# A lower bound from separate bonds, with squares for the couplings between them: 8 electrons in 6 orbitals of [NC···H···H]⁻ with H1 2.35 Å from C and 0.78 Å from H4

The reacting complex [NC···H···H]⁻, with H1 2.35 Å from C and 0.78 Å from H4, in a straight line. Bond lengths in Å: C–N 1.14. We keep 8 electrons in 6 atom-centred combinations of RHF/def2-SVP orbitals, and freeze the other 8. They are 1 = s(H1), 2 = s(H4), 3 = sp(N), 4 = sp(C), 5 = p(C), 6 = p(N). Only the Coulomb integrals (pp|qq) and the larger exchange integrals (pq|pq) are kept, and the mean field of the others is included in h. Off-diagonal elements of h that are smaller than 20 millihartree are dropped.

H = Σ h_pq E_pq + ½ Σ (pq|rs) (E_pq E_rs − δ_qr E_ps), where E_pq = a†_p↑ a_q↑ + a†_p↓ a_q↓. It is defined by these rounded integrals, in millihartree, with h_pq = h_qp and (pq|rs) = (qp|rs) = (rs|pq). Any others are zero.
h11 = −1893, h22 = −1622, h33 = −2807, h44 = −2568, h55 = −2429, h66 = −2683, h12 = −323, h14 = −93, h24 = 48, h34 = 29, h56 = −207
(11|11) = 801, (11|22) = 469, (11|33) = 141, (11|44) = 285, (11|55) = 227, (11|66) = 155, (22|22) = 766, (22|33) = 111, (22|44) = 189, (22|55) = 161, (22|66) = 120, (33|33) = 740, (33|44) = 263, (33|55) = 321, (33|66) = 640, (44|44) = 614, (44|55) = 539, (44|66) = 307, (55|55) = 619, (55|66) = 383, (66|66) = 732
(36|36) = 82, (45|45) = 80

Proved bounds are rounded outwards, the gaps between them come from the printed numbers, and a number after “at most” is rounded up. Means, estimates and other approximate numbers below are rounded one at a time, so a list of them can miss its exact total in the last digit, and one that shows as zero may just be small. The bounds and gains that are used to compare choices come from unrounded coefficients, so a proof with rounded ones can differ from them. Choices that are combined are tuned again together, so their gains do not simply add.

The aim is to bound the lowest energy E of 8 electrons from below, while solving nothing larger than two orbitals. Write E12 for E_pq with p = 1 and q = 2, n1 = E11, T12 = E12 + E21, d1 = n1 (n1 − 1)/2 for double occupation, and |X|² = X†X.

An exchange integral K = (pq|pq) contributes −½ K n_p n_q − 2K S_p·S_q + K P_pq to H, where S_p is the spin in orbital p and P_pq = (E_pq² + E_qp²)/2 moves a pair. Between fragments, count its first term as part of the Coulomb repulsion.

## Choosing the fragments

Keep together pairs of orbitals that form bonds in the Hartree–Fock state, and give each fragment the number of electrons that it has there, rounded:
A: orbitals 1 and 2, joined by h12 = −323, with two electrons
B: orbital 3, with two electrons
C: orbital 4, with two electrons
F: orbitals 5 and 6, joined by h56 = −207, with two electrons
Solving each bond in the mean field of the rest gives occupations near m = (0.9, 1.1, 2, 2, 0.8, 1.2). The potential that these put on each orbital from the other fragments is (1219.6, 872.8, 1750.6, 1758, 2021.4, 2083.5). Measure each fragment's excess of electrons Q, and each bond's dipole D, from them:
QA = n1 + n2 − 2, QB = n3 − 2, QC = n4 − 2, QF = n5 + n6 − 2
DA = (n1 − n2)/2 + 0.1, DF = (n5 − n6)/2 + 0.2

Then, with the mean field's double counting as the constant,
H = −6596.12 + HA + HB + HC + HF + W − 93 T14 + 48 T24 + 29 T34 − 164 S3·S6 + 82 P36 − 160 S4·S5 + 80 P45
HA = −673.4 n1 − 749.2 n2 + 801 d1 + 766 d2 + 469 n1 n2 − 323 T12
HB = −1056.4 n3 + 740 d3
HC = −810 n4 + 614 d4
HF = −407.6 n5 − 599.5 n6 + 619 d5 + 732 d6 + 383 n5 n6 − 207 T56
W = 126 QA QB + 237 QA QC + 165.75 QA QF + 56.5 QA DF + 263 QB QC + 460 QB QF + 30 QB DA − 278 QB DF + 403 QC QF + 96 QC DA + 192 QC DF + 50.5 QF DA + 31 DA DF

## A trial state

Each bond's lowest singlet comes from a 3 × 3 matrix. With the electrons created in the order of their orbitals, up before down, the fragments' states are close to
φA = 35|20⟩ + 50|↑↓⟩ − 50|↓↑⟩ + 44|02⟩, with ⟨HA⟩ ≈ −1465.3 and ⟨DA²⟩ ≈ 0.38
φB = |2⟩, with ⟨HB⟩ ≈ −1372.8
φC = |2⟩, with ⟨HC⟩ ≈ −1006.0
φF = 28|20⟩ + 50|↑↓⟩ − 50|↓↑⟩ + 45|02⟩, with ⟨HF⟩ ≈ −927.4 and ⟨DF²⟩ ≈ 0.34
From the unrounded means, their product Φ has an energy of about −11367.6. Mixing in a little of what the couplings do to it, in amounts that are tuned numerically with the whole of H, gives
ψ = (1 + 0.12 E14 − 0.08 E24) Φ
and summing exactly over its determinants shows that E ≤ −11396.2.

## A first bound

Each T lies between −2 and 2, so the hops between fragments contribute at least −340. Each P_pq − 2 S_p·S_q is at least −1, as its two parts act on different occupations, so the exchange contributes at least −162. W has only cross terms, and since 2xy ≥ −x² − y², it becomes a sum of squares once enough of each Q² and D² is added. What is added is subtracted from that fragment's Hamiltonian. The amounts are tuned numerically. A Q² costs nothing so long as the fragment still prefers its own number of electrons, but a D² costs its mean value, so the tuning keeps those small.

Completing squares exactly, with the last Q eliminated, confirms that
W + 222 QA² + 590 QB² + 498 QC² + 151 QF² + 12 DA² + 80 DF² ≥ 0.
Subtract from each fragment's Hamiltonian all the terms that were added for it to complete squares, and also μQ, with μ = 499, which changes nothing as the Q add up to zero. Its lowest levels with each number of electrons, rounded down, are then these.

| fragment | 0 | 1 | 2 | 3 | 4 |
| --- | --- | --- | --- | --- | --- |
| A | 109.8 | −762.5 | −1469.9 | −1464.1 | −1288.4 |
| B | −1362.0 | −1147.4 | −1372.8 | none | none |
| C | −994.0 | −809.0 | −1006.0 | none | none |
| F | 390.8 | −400.7 | −956.0 | −950.7 | −736.4 |

Adding the lowest of each gives E ≥ −6596.12 − 340 − 162 − 1469.9 − 1372.8 − 1006 − 956 = −11902.82.

The lower bound is at most 506.7 below the upper bound. Evaluating each nonnegative part in ψ shows where that slack lies.

| part | slack |
| --- | --- |
| the bound on the hops | 285.4 |
| the bound on the exchange | 162.0 |
| the quadratic form | 49.5 |
| fragment A, above its lowest level | 0.4 |
| fragment B, above its lowest level | 0.0 |
| fragment C, above its lowest level | 7.6 |
| fragment F, above its lowest level | 1.7 |
| rounding of the total and of the rows above | 0.1 |

## What to improve

The couplings lower the energy from Φ to ψ by only about 28.6, as they act at second order, while this bound pays for them at first order. The cure is to use squares whose large part gives zero on Φ.

For the hops, it may help to use each bond's bonding and antibonding orbitals, which are nearly full and nearly empty unless the bond is stretched. Name them after the bond, with a star for antibonding. Before normalizing, simple ones are
A = (1, 1) and A* = (1, −1) on orbitals 1 and 2, with ⟨nA*⟩ ≈ 0.03 in φA
F = (3, 4) and F* = (4, −3) on orbitals 5 and 6, with ⟨nF*⟩ ≈ 0.06 in φF
Between the normalized orbitals, the hops are
−(45/√2) T(A, 4) − (141/√2) T(A*, 4) + 29 T(3, 4)

With the best coefficients, better squares would gain this much (computed, not proved).

| better squares for | gain |
| --- | --- |
| the hops as they stand | 280.3 |
| the hops in terms of bonding and antibonding orbitals | 291.2 |
| the exchange | 150.8 |
| the dipoles | 31.1 |

Combined with the exchange and the dipoles, the two ways of treating the hops would gain about 471.3 and 487.2 in all, when tuned together. Treat the hops in terms of bonding and antibonding orbitals, the exchange and the dipoles.

Besides rounding, two things can make a proof fall short: its tuning leaves safety margins, and it doesn't split a coupling between two fragments if either unrounded part would be under a fifth of it.

## Squares for the hops that Pauli's principle blocks

A hop τ T between two nearly full orbitals p and q can hardly act. Summing over spin, |α a_p† − τ a_q†|²/α = τ T_pq + α (2 − n_p) + (τ²/α)(2 − n_q), in which both new terms nearly vanish on Φ. Between two nearly empty orbitals, use |α a_p + τ a_q|²/α in the same way. With α tuned, and rounding up,
−(45/√2) T(A, 4) + 40.5(2 − nA) + 25(2 − n4) ≥ 0
29 T(3, 4) + 122(2 − n3) + 6.9(2 − n4) ≥ 0

## Squares for the charge transfer

Let [Q > 0] and [Q < 0] project on too many and too few electrons in the fragment of orbital p. Removing an electron from p either starts from Q > 0 or ends at Q < 0, so, summing over spin,
|α a_p [Q > 0] + τ a_q|²/α + |α′ a_p† [Q < 0] − τ a_q†|²/α′ = τ T_pq + α n_p [Q > 0] + (τ²/α) n_q + α′ (2 − n_p) [Q < 0] + (τ²/α′)(2 − n_q).
The terms with α and α′ act only on ionized fragments, whose levels have room to come down. A hop's coefficient can be split into a part τ for each of its ends, to use the room in both fragments. With tuned values, and rounding up,
−(84/√2) T(A*, 4) + 331 nA* [QA > 0] + 10.7 n4 + 334(2 − nA*) [QA < 0] + 10.6(2 − n4) ≥ 0
−(57/√2) T(A*, 4) + 214(2 − n4) [QC < 0] + 7.6(2 − nA*) ≥ 0

## Squares for the exchange

The spin S_p of one orbital in a bond turns the bond's singlet into its triplet. So does the anti-Hermitian spin current S_pq − S_qp, where S_pq = ½ a_p† σ a_q with σ the Pauli matrices. A combination Y of the two annihilates the singlet if, apart from its sign, the current's coefficient is the covalent amplitude divided by the sum of the ionic ones. Rounding that gives
Y5 = S5 − 0.68(S56 − S65)
Y6 = S6 + 0.68(S56 − S65)

The spin of a filled or empty orbital gives zero on Φ as it is, so there Y_p = S_p. For a spin S_r in another fragment, summing over components, |α Y_p + ½ τ S_r|²/α = τ S_p·S_r + α |Y_p|² + (τ²/4α) S_r², and α can grow until an excited level of p's fragment comes down to its ground state. With tuned values, and rounding up,
−164 S3·S6 + 19.4|Y6|² + 347 S3² ≥ 0
−160 S4·S5 + 95.1|Y5|² + 67.3 S4² ≥ 0

Removing a pair from orbital p, with b_p = a_p↓ a_p↑, either starts from Q > 0 in its fragment or ends at Q < −1. With brackets for the projectors on these, and e_p = 1 − n_p + d_p for an empty orbital, the squares |α b_p [Q > 0] + τ b_q|²/α + |α′ b_p† [Q < −1] + τ b_q†|²/α′ give, after rounding up,
82 P36 + 722 e3 [QB < −1] + 9.4 e6 ≥ 0
80 P45 + 242 e4 [QC < −1] + 26.5 e5 ≥ 0

## Squares for the dispersion

Give half of each product of two dipoles to each of its bonds. The terms of W with a dipole are then Σ D V, where the fields are
VA = 30 QB + 96 QC + 50.5 QF + 15.5 DF
VF = 56.5 QA − 278 QB + 192 QC + 15.5 DA
D doesn't vanish on a bond's state φ, but the anti-Hermitian current E_pq − E_qp excites φ in nearly the same way. So R = D + y (E_pq − E_qp) nearly annihilates it, when y minimizes the length of Rφ:
RA = DA − 0.39(E12 − E21), with ⟨|RA|²⟩ ≈ 0.001 in φA
RF = DF − 0.35(E56 − E65), with ⟨|RF|²⟩ ≈ 0.005 in φF
The current drops out of the cross term of the square w |R + V/2w|² = w |R|² + D V + V²/4w, because it commutes with V. That replaces D V by −V²/4w, a polarization energy, and subtracts w |R|² from the bond's Hamiltonian. So w can grow until that brings one of the bond's other levels down to φ. Tuning all the coefficients together gives w = 286 for A and w = 315 for F. What is left of W is its terms with two Q, which we call W′.

## The improved bound

Completing squares exactly, with the last Q eliminated, confirms that
W′ − VA²/1144 − VF²/1260 + 50 QA² + 266 QB² + 233 QC² + 276 QF² + 2 DA² + DF² ≥ 0.
Subtract from each fragment's Hamiltonian all the terms that were added for it to complete squares, and also μQ, with μ = 337, which changes nothing as the Q add up to zero. Its lowest levels with each number of electrons, rounded down, are then these.

| fragment | 0 | 1 | 2 | 3 | 4 |
| --- | --- | --- | --- | --- | --- |
| A | −293.1 | −1478.0 | −1482.5 | −1478.1 | −941.1 |
| B | −1356.0 | −1367.7 | −1372.8 | none | none |
| C | −1013.0 | −1023.7 | −1027.4 | none | none |
| F | −478.6 | −713.9 | −937.4 | −933.7 | −921.9 |

Adding the lowest of each gives E ≥ −6596.12 − 1482.5 − 1372.8 − 1027.4 − 937.4 = −11416.22.

The lower bound is at most 20.1 below the upper bound. Evaluating each nonnegative part in ψ shows where that slack lies.

| part | slack |
| --- | --- |
| the squares for T(A, 4) | 1.4 |
| the squares for T(A*, 4) | 3.2 |
| the squares for T(3, 4) | 0.3 |
| the squares for S3·S6 | 0.0 |
| the squares for P36 | 0.9 |
| the squares for S4·S5 | 1.9 |
| the squares for P45 | 6.9 |
| the square with RA | 0.5 |
| the square with RF | 1.9 |
| the quadratic form | 1.9 |
| fragment A, above its lowest level | 0.6 |
| fragment B, above its lowest level | 0.0 |
| fragment C, above its lowest level | 0.1 |
| fragment F, above its lowest level | 0.4 |
| rounding of the total and of the rows above | 0.1 |

## Result

So, rounding outwards, −11416.3 ≤ E ≤ −11396.2 is proved for this Hamiltonian. The window is 20.1 millihartree wide. Diagonalizing in floating point gives E ≈ −11399.0, which isn't part of the proof.

# The same method for 8 electrons in 6 orbitals of [NC···H···H]⁻ with H1 1.46 Å from C and 0.89 Å from H4

The reacting complex [NC···H···H]⁻, with H1 1.46 Å from C and 0.89 Å from H4, in a straight line. Bond lengths in Å: C–N 1.14. We keep 8 electrons in 6 atom-centred combinations of RHF/def2-SVP orbitals, and freeze the other 8. They are 1 = s(H1), 2 = s(H4), 3 = sp(N), 4 = sp(C), 5 = p(C), 6 = p(N). Only the Coulomb integrals (pp|qq) and the larger exchange integrals (pq|pq) are kept, and the mean field of the others is included in h. Off-diagonal elements of h that are smaller than 20 millihartree are dropped.

H = Σ h_pq E_pq + ½ Σ (pq|rs) (E_pq E_rs − δ_qr E_ps), where E_pq = a†_p↑ a_q↑ + a†_p↓ a_q↓. It is defined by these rounded integrals, in millihartree, with h_pq = h_qp and (pq|rs) = (qp|rs) = (rs|pq). Any others are zero.
h11 = −2287, h22 = −1803, h33 = −2888, h44 = −2833, h55 = −2616, h66 = −2775, h12 = −319, h13 = −22, h14 = −285, h24 = 78, h34 = 38, h56 = −206
(11|11) = 853, (11|22) = 449, (11|33) = 180, (11|44) = 434, (11|55) = 332, (11|66) = 202, (22|22) = 691, (22|33) = 134, (22|44) = 249, (22|55) = 209, (22|66) = 147, (33|33) = 744, (33|44) = 275, (33|55) = 321, (33|66) = 643, (44|44) = 705, (44|55) = 580, (44|66) = 321, (55|55) = 620, (55|66) = 383, (66|66) = 736
(36|36) = 83, (45|45) = 86

The aim is to bound the lowest energy E of 8 electrons from below, while solving nothing larger than two orbitals.

## Choosing the fragments

Keep together pairs of orbitals that form bonds in the Hartree–Fock state, and give each fragment the number of electrons that it has there, rounded:
A: orbitals 1 and 2, joined by h12 = −319, with two electrons
B: orbital 3, with two electrons
C: orbital 4, with two electrons
F: orbitals 5 and 6, joined by h56 = −206, with two electrons
Solving each bond in the mean field of the rest gives occupations near m = (0.8, 1.2, 2, 2, 0.8, 1.2). The potential that these put on each orbital from the other fragments is (1736, 1109.6, 1833.4, 2010.8, 2232.4, 2183). Measure each fragment's excess of electrons Q, and each bond's dipole D, from them:
QA = n1 + n2 − 2, QB = n3 − 2, QC = n4 − 2, QF = n5 + n6 − 2
DA = (n1 − n2)/2 + 0.2, DF = (n5 − n6)/2 + 0.2

Then, with the mean field's double counting as the constant,
H = −7407.12 + HA + HB + HC + HF + W − 22 T13 − 285 T14 + 78 T24 + 38 T34 − 166 S3·S6 + 83 P36 − 172 S4·S5 + 86 P45
HA = −551 n1 − 693.4 n2 + 853 d1 + 691 d2 + 449 n1 n2 − 319 T12
HB = −1054.6 n3 + 744 d3
HC = −822.2 n4 + 705 d4
HF = −383.6 n5 − 592 n6 + 620 d5 + 736 d6 + 383 n5 n6 − 206 T56
W = 157 QA QB + 341.5 QA QC + 222.5 QA QF + 96 QA DF + 275 QB QC + 461.25 QB QF + 46 QB DA − 280.5 QB DF + 429 QC QF + 185 QC DA + 216 QC DF + 89 QF DA + 68 DA DF

## A trial state

Each bond's lowest singlet comes from a 3 × 3 matrix. With the electrons created in the order of their orbitals, up before down, the fragments' states are close to
φA = 29|20⟩ + 48|↑↓⟩ − 48|↓↑⟩ + 50|02⟩, with ⟨HA⟩ ≈ −1315.0 and ⟨DA²⟩ ≈ 0.38
φB = |2⟩, with ⟨HB⟩ ≈ −1365.2
φC = |2⟩, with ⟨HC⟩ ≈ −939.4
φF = 28|20⟩ + 50|↑↓⟩ − 50|↓↑⟩ + 46|02⟩, with ⟨HF⟩ ≈ −895.6 and ⟨DF²⟩ ≈ 0.34
From the unrounded means, their product Φ has an energy of about −11922.3. Mixing in a little of what the couplings do to it, in amounts that are tuned numerically with the whole of H, gives
ψ = (1 − 0.04 DA DF + 0.02 E13 + 0.33 E14 − 0.02 E23 − 0.18 E24) Φ
and summing exactly over its determinants shows that E ≤ −12123.4.

## A first bound

Each T lies between −2 and 2, so the hops between fragments contribute at least −846. Each P_pq − 2 S_p·S_q is at least −1, as its two parts act on different occupations, so the exchange contributes at least −169.

Completing squares exactly, with the last Q eliminated, confirms that
W + 315 QA² + 564 QB² + 458 QC² + 202 QF² + 35 DA² + 98 DF² ≥ 0.
Subtract from each fragment's Hamiltonian all the terms that were added for it to complete squares, and also μQ, with μ = 451, which changes nothing as the Q add up to zero. Its lowest levels with each number of electrons, rounded down, are then these.

| fragment | 0 | 1 | 2 | 3 | 4 |
| --- | --- | --- | --- | --- | --- |
| A | −359.4 | −821.8 | −1328.3 | −1323.3 | −1312.2 |
| B | −1354.0 | −1167.6 | −1365.2 | none | none |
| C | −930.0 | −829.2 | −939.4 | none | none |
| F | 90.0 | −490.0 | −930.8 | −908.6 | −777.2 |

Adding the lowest of each gives E ≥ −7407.12 − 846 − 169 − 1328.3 − 1365.2 − 939.4 − 930.8 = −12985.82.

The lower bound is at most 862.5 below the upper bound.

| part | slack |
| --- | --- |
| the bound on the hops | 531.5 |
| the bound on the exchange | 169.0 |
| the quadratic form | 132.5 |
| fragment A, above its lowest level | 3.7 |
| fragment B, above its lowest level | 0.2 |
| fragment C, above its lowest level | 23.4 |
| fragment F, above its lowest level | 2.0 |
| rounding of the total and of the rows above | 0.2 |

## What to improve

The couplings lower the energy from Φ to ψ by only about 201.1, as they act at second order, while this bound pays for them at first order.

For the hops, it may help to use each bond's bonding and antibonding orbitals, which are nearly full and nearly empty unless the bond is stretched. Before normalizing, simple ones are
A = (3, 4) and A* = (4, −3) on orbitals 1 and 2, with ⟨nA*⟩ ≈ 0.03 in φA
F = (3, 4) and F* = (4, −3) on orbitals 5 and 6, with ⟨nF*⟩ ≈ 0.05 in φF
Between the normalized orbitals, the hops are
−13.2 T(A, 3) − 17.6 T(A*, 3) − 108.6 T(A, 4) − 274.8 T(A*, 4) + 38 T(3, 4)

With the best coefficients, better squares would gain this much (computed, not proved).

| better squares for | gain |
| --- | --- |
| the hops as they stand | 456.8 |
| the hops in terms of bonding and antibonding orbitals | 484.7 |
| the exchange | 157.5 |
| the dipoles | 44.7 |

Combined with the exchange and the dipoles, the two ways of treating the hops would gain about 625.4 and 649.2 in all, when tuned together. Treat the hops in terms of bonding and antibonding orbitals, the exchange and the dipoles.

## Squares for the hops that Pauli's principle blocks

With α tuned, and rounding up,
−13.2 T(A, 3) + 7.3(2 − nA) + 24(2 − n3) ≥ 0
−108.6 T(A, 4) + 189(2 − nA) + 62.5(2 − n4) ≥ 0
38 T(3, 4) + 123(2 − n3) + 11.8(2 − n4) ≥ 0

## Squares for the charge transfer

With tuned values, and rounding up,
−17.6 T(A*, 3) + 73(2 − n3) [QB < 0] + 4.3(2 − nA*) ≥ 0
−178.2 T(A*, 4) + 296 nA* [QA > 0] + 107.3 n4 + 277(2 − nA*) [QA < 0] + 114.7(2 − n4) ≥ 0
−96.6 T(A*, 4) + 124(2 − n4) [QC < 0] + 75.3(2 − nA*) ≥ 0

## Squares for the exchange

The spin S_p of one orbital in a bond turns the bond's singlet into its triplet. So does the anti-Hermitian spin current S_pq − S_qp, where S_pq = ½ a_p† σ a_q with σ the Pauli matrices. A combination Y of the two annihilates the singlet if, apart from its sign, the current's coefficient is the covalent amplitude divided by the sum of the ionic ones. Rounding that gives
Y5 = S5 − 0.68(S56 − S65)
Y6 = S6 + 0.68(S56 − S65)

With tuned values, and rounding up,
−166 S3·S6 + 48.6|Y6|² + 142 S3² ≥ 0
−172 S4·S5 + 112|Y5|² + 66.1 S4² ≥ 0

Removing a pair from orbital p, with b_p = a_p↓ a_p↑, either starts from Q > 0 in its fragment or ends at Q < −1. With brackets for the projectors on these, and e_p = 1 − n_p + d_p for an empty orbital, the squares |α b_p [Q > 0] + τ b_q|²/α + |α′ b_p† [Q < −1] + τ b_q†|²/α′ give
83 P36 + 74.8 e3 [QB < −1] + 92.1 e6 ≥ 0
86 P45 + 159 e4 [QC < −1] + 46.6 e5 ≥ 0

## Squares for the dispersion

The terms of W with a dipole are then Σ D V, where the fields are
VA = 46 QB + 185 QC + 89 QF + 34 DF
VF = 96 QA − 280.5 QB + 216 QC + 34 DA
D doesn't vanish on a bond's state φ, but the anti-Hermitian current E_pq − E_qp excites φ in nearly the same way. So R = D + y (E_pq − E_qp) nearly annihilates it, when y minimizes the length of Rφ:
RA = DA − 0.39(E12 − E21), with ⟨|RA|²⟩ ≈ 0.002 in φA
RF = DF − 0.36(E56 − E65), with ⟨|RF|²⟩ ≈ 0.004 in φF
Tuning all the coefficients together gives w = 295 for A and w = 316 for F.

## The improved bound

Completing squares exactly, with the last Q eliminated, confirms that
W′ − VA²/1180 − VF²/1264 + 70 QA² + 438 QB² + 319 QC² + 194 QF² + 6 DA² + 10 DF² ≥ 0.
Subtract from each fragment's Hamiltonian all the terms that were added for it to complete squares, and also μQ, with μ = 459, which changes nothing as the Q add up to zero. Its lowest levels with each number of electrons, rounded down, are then these.

| fragment | 0 | 1 | 2 | 3 | 4 |
| --- | --- | --- | --- | --- | --- |
| A | −479.9 | −1477.6 | −1481.8 | −1474.5 | −950.9 |
| B | −1348.8 | −1360.1 | −1365.2 | none | none |
| C | −1143.0 | −1152.1 | −1154.0 | none | none |
| F | −9.8 | −556.4 | −937.9 | −935.2 | −770.3 |

Adding the lowest of each gives E ≥ −7407.12 − 1481.8 − 1365.2 − 1154 − 937.9 = −12346.02.

The lower bound is at most 222.7 below the upper bound.

| part | slack |
| --- | --- |
| the squares for T(A, 3) | 0.2 |
| the squares for T(A*, 3) | 6.1 |
| the squares for T(A, 4) | 21.2 |
| the squares for T(A*, 4) | 123.3 |
| the squares for T(3, 4) | 1.4 |
| the squares for S3·S6 | 0.1 |
| the squares for P36 | 9.2 |
| the squares for S4·S5 | 10.5 |
| the squares for P45 | 12.5 |
| the square with RA | 3.8 |
| the square with RF | 3.0 |
| the quadratic form | 6.9 |
| fragment A, above its lowest level | 7.9 |
| fragment B, above its lowest level | 0.0 |
| fragment C, above its lowest level | 0.4 |
| fragment F, above its lowest level | 16.0 |
| rounding of the total and of the rows above | 0.2 |

## Result

So, rounding outwards, −12346.1 ≤ E ≤ −12123.4 is proved for this Hamiltonian. The window is 222.7 millihartree wide. Diagonalizing in floating point gives E ≈ −12149.2, which isn't part of the proof.